One electron on the bare nuclei of serine

The 14 nuclei of C₃H₇NO₃ are fixed by this idealized Z-matrix, in bohr and degrees:
N1
C2 N1 2.85
C3 C2 2.9 N1 109
O4 C3 2.7 C2 110 N1 50
C5 C2 2.9 N1 112 C3 −120
O6 C5 2.3 C2 127 N1 160
O7 C5 2.55 C2 113 N1 −25
H8 N1 1.95 C2 108 C3 65
H9 N1 1.95 C2 106 C3 175
H10 C2 2.05 N1 107 H8 −175
H11 C3 2.05 C2 111 N1 170
H12 C3 2.05 C2 111 N1 −70
H13 O4 1.85 C3 105 C2 −30
H14 O7 1.85 C5 104 C2 180
One nonrelativistic electron in ℝ³ has H = −½Δ − Σ Zᵢ/rᵢ in atomic units. We enclose the deepest levels of this ion, C₃H₇NO₃⁵⁵⁺.

Bounds are rounded outwards (lower ones down, upper ones up). Percentages come from the printed numbers.

Near a nucleus Z, the other 13 attract by Φ + U₁ + U₂ + …, where the multipole Uₗ has the angular mean square (Mₗrˡ)²/(2l+1), so M₁ is the field. Its 1s level should be near e = −Z²/2 − Φ. Distances are shown rounded, but all sums use them unrounded.
N1: Φ = 6/2.85 + 6/4.68 + 8/5.24 + 6/4.77 + 8/6.94 + 8/5.09 + 2×1/1.95 + 1/3.97 + 1/6.47 + 1/5.31 + 1/4.07 + 1/6.89 ≈ 10.909, so e ≈ −35.409. The fields, 0.74 from C2, 0.31 from O7, 0.29 from O4, 0.27 from C3 and 9 more, combine to M₁ = 1.66; M₂ = 0.242 and M₃ = 0.167.
C2: Φ = 7/2.85 + 2×6/2.9 + 8/4.59 + 8/4.66 + 8/4.55 + 1/3.92 + 1/3.87 + 1/2.05 + 2×1/4.11 + 1/4.42 + 1/6.08 ≈ 13.691, so e ≈ −31.691. The fields, 0.86 from N1, 0.71 from C3, 0.71 from C5, 0.39 from O7 and 9 more, combine to M₁ = 0.882; M₂ = 0.282 and M₃ = 0.264.
C3: Φ = 7/4.68 + 6/2.9 + 8/2.7 + 6/4.71 + 8/5.50 + 8/6.85 + 1/5.10 + 1/6.33 + 1/4.11 + 2×1/2.05 + 1/3.65 + 1/8.08 ≈ 12.398, so e ≈ −30.398. The fields, 1.1 from O4, 0.71 from C2, 0.32 from N1, 0.27 from C5 and 9 more, combine to M₁ = 1.22; M₂ = 0.376 and M₃ = 0.263.
O4: Φ = 7/5.24 + 6/4.59 + 6/2.7 + 6/7.09 + 8/8.15 + 8/8.93 + 1/5.86 + 1/7.08 + 1/5.21 + 2×1/3.87 + 1/1.85 + 1/10.4 ≈ 9.246, so e ≈ −41.246. The fields, 0.82 from C3, 0.29 from H13, 0.28 from C2, 0.25 from N1 and 9 more, combine to M₁ = 1.77; M₂ = 0.366 and M₃ = 0.164.
C5: Φ = 7/4.77 + 6/2.9 + 6/4.71 + 8/7.09 + 8/2.3 + 8/2.55 + 2×1/5.05 + 1/4.998 + 1/4.07 + 1/5.29 + 1/7.15 + 1/3.49 ≈ 14.013, so e ≈ −32.013. The fields, 1.5 from O6, 1.2 from O7, 0.71 from C2, 0.31 from N1 and 9 more, combine to M₁ = 0.144; M₂ = 0.820 and M₃ = 0.450.
O6: Φ = 7/6.94 + 6/4.66 + 6/5.50 + 8/8.15 + 6/2.3 + 8/4.20 + 1/7.09 + 1/7.29 + 1/5.54 + 1/5.29 + 1/5.63 + 1/8.66 + 1/4.15 ≈ 10.066, so e ≈ −42.066. The fields, 1.1 from C5, 0.45 from O7, 0.28 from C2, 0.20 from C3 and 9 more, combine to M₁ = 2.21; M₂ = 0.617 and M₃ = 0.224.
O7: Φ = 7/5.09 + 6/4.55 + 6/6.85 + 8/8.93 + 6/2.55 + 8/4.20 + 1/5.11 + 1/4.44 + 1/5.55 + 1/7.75 + 1/6.97 + 1/8.54 + 1/1.85 ≈ 10.257, so e ≈ −42.257. The fields, 0.92 from C5, 0.45 from O6, 0.29 from H14, 0.29 from C2 and 9 more, combine to M₁ = 1.87; M₂ = 0.468 and M₃ = 0.188.

Cutting space into disjoint balls and their exterior, with Neumann conditions, lowers every level. For a nucleus alone in a ball of radius d, the slopes of hydrogen's regular s and p solutions at Zd give floors, in units of Z²: O (d = 0.7) has its first two levels above −0.503×64 and −0.181×64; N (d = 0.8) has its first two levels above −0.503×49 and −0.181×49; C (d = 0.8) has its first two levels above −0.509×36 and −0.193×36; H (d = 0.5) has no level under −3.056. In C5's ball the others attract by at most Σ Z/(distance − 0.8) ≈ 7/3.97 + 6/2.1 + 6/3.91 + 8/6.29 + 8/1.5 + 8/1.75 + 2×1/4.25 + 1/4.20 + 1/3.27 + 1/4.49 + 1/6.35 + 1/2.69, which rounds up to 19.1. The exterior's potential is harmonic, so it is lowest on some ball's surface. For each ball, here are that attraction, the floors under its first two levels, and the floor under the potential on its surface.
ball | others | first | second | surface
N1 | 13.9 | −38.6 | −22.8 | −22.7
C2 | 18.0 | −36.4 | −25.0 | −25.5
C3 | 16.3 | −34.7 | −23.3 | −23.8
O4 | 11.3 | −43.5 | −22.9 | −22.8
C5 | 19.1 | −37.5 | −26.1 | −26.6
O6 | 12.4 | −44.6 | −24.0 | −23.9
O7 | 12.7 | −44.9 | −24.3 | −24.2
H10 (the worst H) | 15.4 | −18.5 | – | −17.4
So at most 7 levels lie under ρ = −26.6, set by C5's surface, and the ground energy is at least −44.9, against −1568 for the united atom.

With that count, Temple's lower bound lies about σ²/(−26.6 − e) under the energy of a trial function with variance σ². A plain 1s has σ² ≈ M₁²/Z² + 9M₂²/2Z⁴ + 45M₃²/Z⁶. The factor 1 + Σ Uₗ(1/(lZ²) + r/((l+1)Z)), over l ≤ L, cancels those multipoles and gains about 9M₁²/4Z⁴ + 15M₂²/2Z⁶ + 525M₃²/8Z⁸.
N1: σ² ≈ 1.66²/49 + 0.242²/534 + 0.167²/2614 ≈ 0.056, and with every remainder bounded it is at most 0.057, costing 0.057/8.81 = 0.0065. Polarizing gains 0.0026 + 3.7×10⁻⁶ + 3.2×10⁻⁷, and leaves σ² ≤ 0.00026, 6.9×10⁻⁵, 5.6×10⁻⁵ for L = 1, 2, 3.
C2: σ² ≈ 0.882²/36 + 0.282²/288 + 0.264²/1037 ≈ 0.022, and with every remainder bounded it is at most 0.023, costing 0.023/5.09 = 0.0045. Polarizing gains 0.0014 + 1.3×10⁻⁵ + 2.7×10⁻⁶, and leaves σ² ≤ 0.00033, 0.00011, 2.3×10⁻⁵ for L = 1, 2, 3.
C3: σ² ≈ 1.22²/36 + 0.376²/288 + 0.263²/1037 ≈ 0.042, and with every remainder bounded it is at most 0.043, costing 0.043/3.80 = 0.011. Polarizing gains 0.0026 + 2.3×10⁻⁵ + 2.7×10⁻⁶, and leaves σ² ≤ 0.00068, 0.00016, 7.4×10⁻⁵ for L = 1, 2, 3.
O4: σ² ≈ 1.77²/64 + 0.366²/910 + 0.164²/5825 ≈ 0.049, and with every remainder bounded it is at most 0.050, costing 0.050/14.6 = 0.0034. Polarizing gains 0.0017 + 3.8×10⁻⁶ + 1.1×10⁻⁷, and leaves σ² ≤ 0.00024, 2.9×10⁻⁵, 2.4×10⁻⁵ for L = 1, 2, 3.
C5: σ² ≈ 0.144²/36 + 0.820²/288 + 0.450²/1037 ≈ 0.0031, and with every remainder bounded it is at most 0.0033, costing 0.0033/5.41 = 0.00061. Polarizing gains 3.6×10⁻⁵ + 0.00011 + 7.9×10⁻⁶, and leaves σ² ≤ 0.0027, 0.00026, 2.9×10⁻⁵ for L = 1, 2, 3.
O6: σ² ≈ 2.21²/64 + 0.617²/910 + 0.224²/5825 ≈ 0.077, and with every remainder bounded it is at most 0.077, costing 0.077/15.5 = 0.0050. Polarizing gains 0.0027 + 1.1×10⁻⁵ + 2.0×10⁻⁷, and leaves σ² ≤ 0.00068, 7.1×10⁻⁵, 5.8×10⁻⁵ for L = 1, 2, 3.
O7: σ² ≈ 1.87²/64 + 0.468²/910 + 0.188²/5825 ≈ 0.055, and with every remainder bounded it is at most 0.055, costing 0.055/15.7 = 0.0035. Polarizing gains 0.0019 + 6.3×10⁻⁶ + 1.4×10⁻⁷, and leaves σ² ≤ 0.00038, 3.8×10⁻⁵, 3.0×10⁻⁵ for L = 1, 2, 3.

Lehmann's method treats the 7 functions together: if (H−λ)(H−ρ) is negative on the span of m of them, m levels lie between λ and ρ. Terms between sites are bounded by Cauchy–Schwarz. This and Ritz's upper bounds take 1.2 s of interval arithmetic. The table has each level's enclosure without polarization, its widths before rounding as L grows, and the best enclosure.
level | near | L=0 | widths at L=1, 2, 3 | best | width/Φ
1 | O7 | [−42.2604, −42.2567] | 2×10⁻⁵, 2×10⁻⁶, 2×10⁻⁶ | [−42.258724, −42.258722] | 2×10⁻⁵%
2 | O6 | [−42.0706, −42.0655] | 4×10⁻⁵, 4×10⁻⁶, 3×10⁻⁶ | [−42.068301, −42.068297] | 4×10⁻⁵%
3 | O4 | [−41.2489, −41.2455] | 2×10⁻⁵, 2×10⁻⁶, 1×10⁻⁶ | [−41.247249, −41.247247] | 2×10⁻⁵%
4 | N1 | [−35.4151, −35.4085] | 3×10⁻⁵, 7×10⁻⁶, 6×10⁻⁶ | [−35.411177, −35.411170] | 6×10⁻⁵%
5 | C5 | [−32.01313, −32.01252] | 0.0005, 5×10⁻⁵, 7×10⁻⁶ | [−32.012685, −32.012677] | 6×10⁻⁵%
6 | C2 | [−31.6954, −31.6909] | 6×10⁻⁵, 2×10⁻⁵, 5×10⁻⁶ | [−31.692359, −31.692353] | 4×10⁻⁵%
7 | C3 | [−30.409, −30.397] | 0.0002, 4×10⁻⁵, 2×10⁻⁵ | [−30.40016, −30.40013] | 0.0002%

The O levels spread over at least 1.01, from O7 up to O4. The C levels spread over at least 1.61, from C5 up to C3. To more digits O6's e is in [−42.0655897, −42.0655896], so level 2 lies between 0.00270 and 0.00272 below it. The balls' −44.9 was 6.3% too low.